The spatial extent of quartet BeN from density matrices under an energy cap

BeN has a bond of 1.61 Å, with z pointing from Be to N. Ĥ is the Coulomb Hamiltonian of 7 electrons (4 more are frozen) in 8 orbitals: 3σ² 4σ² 1π² 5σ¹ of Hartree–Fock (ROHF) in cc-pVTZ, and the 3 virtual combinations closest to the ANO-RCC-MB space. Its rounded integrals define a finite-basis problem, not the continuum one. Energies are in mEh, with totals counted from E(ROHF) = −69.006 Eh. The spin-averaged Fock levels are 3σ −969 (81% on N), 4σ −463 (91% on N), 1π −174 (92% on N), 5σ −131 (98% on Be), 2π 163 (92% on Be) and 6σ 429 (74% on Be). Percentages are uncertified weights of orbitals on atoms and, below, of vectors in excitations i → a of the ROHF determinant (only the largest are listed).

ψ is the lowest of 352 ⁴A₂ states (in C₂v), and A is the spatial extent, Σr² over the 7 active electrons, about the centre of nuclear charge (in a₀²). Operators are projected on these states. Enclose ⟨A⟩ in ψ by semidefinite programs over the 352 elements of the spin-averaged one- and two-electron density matrices, given the electron number N, the spin S and an upper bound U on the energy. Only the mean of S² is imposed, which is weaker than working in the state of largest S_z. Bounds are rounded outwards. Widths are taken from the printed bounds; other table entries, intermediate steps and diagnostics use unrounded values.

The one-electron matrix of A has the rounded eigenvalues 1.66, 3.74 (×2), 5.19, 8.24, 12.62 (×2), 18.63. Filling the unrounded ones from either end with 5 up spins and 2 down spins gives A₋ = 27.9 ≤ A ≤ A₊ = 88.6. Shell by shell, ROHF gives 2×2.957 (3σ) + 2×4.611 (4σ) + 2×4.079 (1π) + 17.243 (5σ) ≈ 40.54. Every state has ⟨O†O⟩ ≥ 0 for O ~ aa (D), a†a† (Q) and a†a (G), and ⟨O†O + OO†⟩ ≥ 0 for aaa (T1) and a†aa (T2). For O ~ a†a that keep its spin and spatial symmetry, the eigenstate ψ also obeys 8 Brillouin equations ⟨[Ĥ, O]⟩ = 0 (B) and, being the lowest, stability, ⟨[O†, [Ĥ, O]]⟩ ≥ 0 (St). So ⟨A⟩ lies between the extremes of A over all density matrices that pass these tests and have ⟨Ĥ⟩ ≤ U; no gap is needed. With U = −27.78, from full CI, verified dual solutions give these intervals, whose widths are in units of 0.493, the distance from ROHF's 40.537 to the uncertified true 41.030:
conditions | largest block | seconds | energy ≥ | ⟨A⟩ | width
D and occupations ≤ 2 | 16 | 0.42 | −1677 | [23.4, 74.9] | 100
DQ | 16 | 0.49 | −802 | [31.7, 64.5] | 67
DQG | 24 | 1.2 | −49 | [39.1, 44.5] | 11
DQG + B | 24 | 1.1 | −49 | [40.3, 43.4] | 6.3
DQG + T1 + T2 | 160 | 26 | −33.2 | [39.9, 42.5] | 5.3
DQG + T1 + T2 + B | 160 | 25 | −33.2 | [40.6, 41.9] | 2.6

B removes 43% of the DQG width. It cannot raise the energy bound, since the relaxed set is closed under orbital rotations. T1 and T2 take the distance from that bound to U from 21.22 to 5.42, for which a square-root law predicts a width of 5.4×√(5.42/21.22) ≈ 2.7; it is 2.6. Keeping occupations between 0 and 2, DQG + B gives [37.2, 44.9] without D, [36.2, 46.3] without Q and [34.0, 64.0] without G.

On states of this N and S, with the squares O†O sorted by O's spin, the DQG certificates read, with rounded multipliers, A − 39.1 ⪰ 0.0589(U − Ĥ) + squares, whose mean in ψ includes 48% from singlet G, 18% from singlet Q and 16% from triplet G; and 44.5 − A ⪰ 0.0789(U − Ĥ) + squares, whose mean in ψ includes 64% from singlet G, 12% from triplet G and 9.4% from singlet Q. DQG's extreme one-electron density matrices (uncertified) differ most in:
element | of A | at the minimum | in ψ | at the maximum
4σ | 4.61 | 1.936 | 1.970 | 1.715
4σ–5σ | 1.23 | 0.027 | 0.062 | 0.247
5σ–6σ | 3.49 | −0.189 | −0.033 | −0.008
5σ | 17.24 | 0.943 | 0.995 | 1.119
The minimum has |⟨[Ĥ, O]⟩| = 160 for the rotation of 5σ into 6σ, and a violated doublet T2 condition, led by a†(5σ) a(5σ) a(4σ). The maximum has |⟨[Ĥ, O]⟩| = 100 for the rotation of 4σ into 5σ, and a violated doublet T2 condition, led by a†(1π) a(5σ) a(2π).

Looser caps give these intervals, beside the extremes over genuine states under the same cap:
cap U | all ⁴A₂ states (uncertified) | DQG | DQG + B | DQG + B + St
none | – | [27.9, 89.9] | [31.8, 88.7] | [35.0, 69.1]
0 (ROHF) | [38.4, 44.1] | [37.8, 46.3] | [39.5, 44.7] | [39.5, 44.7]
−26.6 (CISD) | [40.5, 41.6] | [39.0, 44.5] | [40.3, 43.4] | [40.3, 43.4]
−27.78 (full CI) | [40.998, 41.063] | [39.1, 44.5] | [40.3, 43.4] | [40.3, 43.4]

With no cap, B and St leave 55% of DQG's interval, and B alone 92%.